Delsarte–Yudin and Cohn–Woo three-point bounds for 16 particles on the sphere S² with the image-screened repulsion 1/r − 1/√(r² + 1)

N = 16 classical particles lie on the unit sphere in ℝ³, and r is the chord between two. The energy E sums 1/r − 1/√(r² + 1) over all 120 pairs, and E₀ is its minimum.

Bounds are rounded outwards (lower ones down, upper ones up). The percentages that pairs and triples leave or close come from the printed bounds.

Write 1/r − 1/√(r² + 1) as f(t), with t = x·y = 1 − r²/2. The zonal polynomials of S² are P₁ = t, P₂ = (3t² − 1)/2, P₃ = (5t³ − 3t)/2, P₄ = (35t⁴ − 30t² + 3)/8, P₅ = (63t⁵ − 70t³ + 15t)/8, P₆ = (231t⁶ − 315t⁴ + 105t² − 5)/16, … By the addition theorem, each structure factor S_k = 1 + (1/8) Σ_pairs P_k(t) is a sum of squares. For h = Σ c_k P_k,
E = 128 c₀ − 8 h(1) + Σ_pairs (f − h) + 8 Σ_(k≥1) c_k S_k,
so E₀ ≥ 128 c₀ − 8 h(1) if h ≤ f and c₁, c₂, … ≥ 0.

Where should h touch f? The uniform moments are ⟨t^j⟩ = 0, 1/3, 0, 1/5, 0, 1/7, … If S₁ to S_m vanished, a particle's 15 partners would have Σ t^j = 16⟨t^j⟩ − 1 = −1, 13/3, −1, 11/5, −1, 9/7, … up to j = m. Rule m, the Gauss or Radau quadrature for these sums, puts w partners at each root t of a polynomial. As f's derivatives are nonnegative, its Hermite interpolant there is an h ≤ f. Each has c_k ≥ 0, and proves E₀ ≥ 8 Σ w f. The last column is the rule's own 1 + Σ w P_(m+1)(t), which no real configuration can make negative. All entries are calculated from the unrounded t and w.
m | polynomial | t (w) | f(t) | lower bound | S_(m+1)
1 | 15t + 1 | −1/15 (15) | 0.1197 | 14.36 | −6.4
2 | (t + 1)(21t − 5) | −1 (3.69), 5/21 (11.31) | 0.05279, 0.1806 | 17.89 | −6.3
3 | 18t² + 3t − 5 | −0.617 (7.27), 0.450 (7.73) | 0.07009, 0.2635 | 20.38 | −3.6
4 | (t + 1)(25t² − 4t − 5) | −1 (1.56), −0.374 (7.29), 0.534 (6.15) | 0.05279, 0.08668, 0.3166 | 21.293 | −2.7
5 | 35t³ + 15t² − 15t − 3 | −0.823 (3.53), −0.181 (6.21), 0.575 (5.26) | 0.05978, 0.1053, 0.3497 | 21.638 | 0
The rule for m = 6 is the same. Rule 5 has S₇ = 5.6, S₈ = 1.3, S₉ = −1.5, S₁₀ = 0.96, S₁₁ = 0.23. Imposing S_k ≥ 0 up to k = 20 gives 21.6770.

For an explicit h of degree 5, round the nodes to −0.8, −0.8, −0.2, −0.2, 0.6, 0.6 (doubled where h is tangent). Calculated unrounded and shown to 5 decimals, f's divided differences are
order 0: 0.06079, 0.06079, 0.10317, 0.10317, 0.37268, 0.37268
order 1: 0.04504, 0.07063, 0.10945, 0.33688, 0.98346
order 2: 0.04264, 0.0647, 0.28429, 0.80822
order 3: 0.03676, 0.15685, 0.6549
order 4: 0.08578, 0.35575
order 5: 0.19284
h = 0.06079 + 0.04504(t + 0.8) + 0.04264(t + 0.8)² + 0.03676(t + 0.8)²(t + 0.2) + 0.08578(t + 0.8)²(t + 0.2)² + 0.19284(t + 0.8)²(t + 0.2)²(t − 0.6)
= 0.12806 + 0.14392t + 0.13102t² + 0.23146t³ + 0.35575t⁴ + 0.19284t⁵
= 0.24288 + 0.36544 P₁ + 0.29064 P₂ + 0.17829 P₃ + 0.08131 P₄ + 0.02449 P₅.
Here f − h = (t + 0.8)²(t + 0.2)²(t − 0.6)² f⁽⁶⁾(ξ)/720 ≥ 0, h(1) = 1.1831 and E₀ ≥ 21.62.

Could real particles follow rule 5? Call its shells A, B, C. The polynomials ℓ_a = Σ ℓ_ak P_k that are 1 on shell a and 0 on the others are 0.2554 − 0.4394 P₁ + 0.743 P₂, 0.2885 − 0.5099 P₁ − 1.3734 P₂, 0.4561 + 0.9493 P₁ + 0.6304 P₂. Sums of their products would be uniform averages, so a pair in shell c, at t, would carry 16 Σ ℓ_ak ℓ_bk P_k(t)/n_k − ℓ_a(1)δ_bc − ℓ_b(1)δ_ac triangles with the other sides a and b, where n_k = 1, 3, 5 counts harmonics. The table uses the unrounded t and ℓ, and takes each triangle on one of its sides.
ab on c | Gram determinant | count
AA on A | −2.145 | −0.011
AB on A | −0.632 | 0.107
AC on A | 0.094 | 2.431
BB on A | 0.203 | 3.303
BC on A | 0.131 | 2.801
CC on A | −0.884 | 0.029
BB on B | 0.89 | 1.549
BC on B | 0.641 | 1.786
CC on B | 0.185 | 1.885
CC on C | 0.388 | 2.017
The count is negative for AA on A. The count is positive, although a negative determinant forbids the triangle, for AB on A and CC on A.

For three distinct particles x, y, z let u = x·y, v = x·z, p = y·z − uv and q = (1 − u²)(1 − v²). The zonal polynomials of the azimuths about x become Q₀ = 1, Q₁ = p, Q₂ = 2p² − q, Q₃ = 4p³ − 3pq, Q₄ = 8p⁴ − 8p²q + q², Q₅ = 16p⁵ − 20p³q + 5pq², … Averaged over triples, M_k[i, j] = 14⟨u^i v^j Q_k⟩ + ⟨u^(i+j) (1 − u²)^k⟩ is positive semidefinite, by the same addition theorem, and the Gram determinant requires q ≥ p². A semidefinite program adds this up to total degree D, and interval arithmetic verifies its bound.
D | moments | nearest shells t (w) with w > 0.06, uncertified | lower bound | seconds
10 | 66 | …, −0.66 (0.9), −0.36 (1.2), −0.19 (3.8), 0.04 (1.4), 0.58 (5) | no gain | 0.96
12 | 101 | …, −0.38 (1.6), −0.16 (3.6), −0.02 (1), 0.23 (0.3), 0.58 (5) | 21.6805 | 2.6
14 | 146 | …, −0.22 (3), −0.05 (2.2), 0.42 (0.7), 0.59 (4.3), 0.66 (0.3) | 21.7056 | 4.0
16 | 203 | …, −0.18 (3.1), −0.04 (1.7), 0.45 (1.1), 0.59 (3.8), 0.66 (0.4) | 21.7235 | 13

The best of 1000 numerical descents has, numerically, the point group T, 2 kinds of site (12 + 4) and the Delaunay coordinations 5 (×12), 6 (×4). Its pairs lie at t = −0.876 (×6), −0.860 (×12), −0.782 (×6), −0.445 (×12), −1/3 (×6), −0.191 (×12), −0.156 (×12), −0.008 (×12), 0.479 (×12), 0.572 (×12), 0.610 (×12), 0.658 (×6), where f = 0.05753, 0.05818, 0.06163, 0.08119, 0.09014, 0.1042, 0.1082, 0.1284, 0.2797, 0.3472, 0.3827, 0.4379 (at the unrounded t). Its verified energy gives 21.7235 ≤ E₀ ≤ 21.7595. Pairs alone leave 0.38% of the upper bound. Triples close 0% of that at D = 10, 4.2% at D = 12, 34.7% at D = 14 and 56.4% at D = 16, leaving 0.17%.

At D = 14 the gain over pairs (uncertified) falls to 94% without q ≥ p², 90% without M₀, under 1% without M₁, 30% without M₂, 17% without M₃, 70% without M₄ and 34% without M₅. These tests don't cover the other constraints. At D = 16, S₁ to S₉ are 0.00029, 0.00089, 0.0018, 0.0021, 0.0056, 0.68, 4.4, 1.0, 0.16 in the relaxed optimum and 0, 0, 0.016, 0.0062, 0, 0.74, 4.3, 0.87, 0.32 in the trial. On the trial, the certificate's slack comes from penalized triangles (34%), M₁ (19%), M₃ (18%), M₄ (16%) and smaller terms (13%). No pair's slack can exceed the gap, so interval bounds on it show that a ground state has every r ≥ 0.47.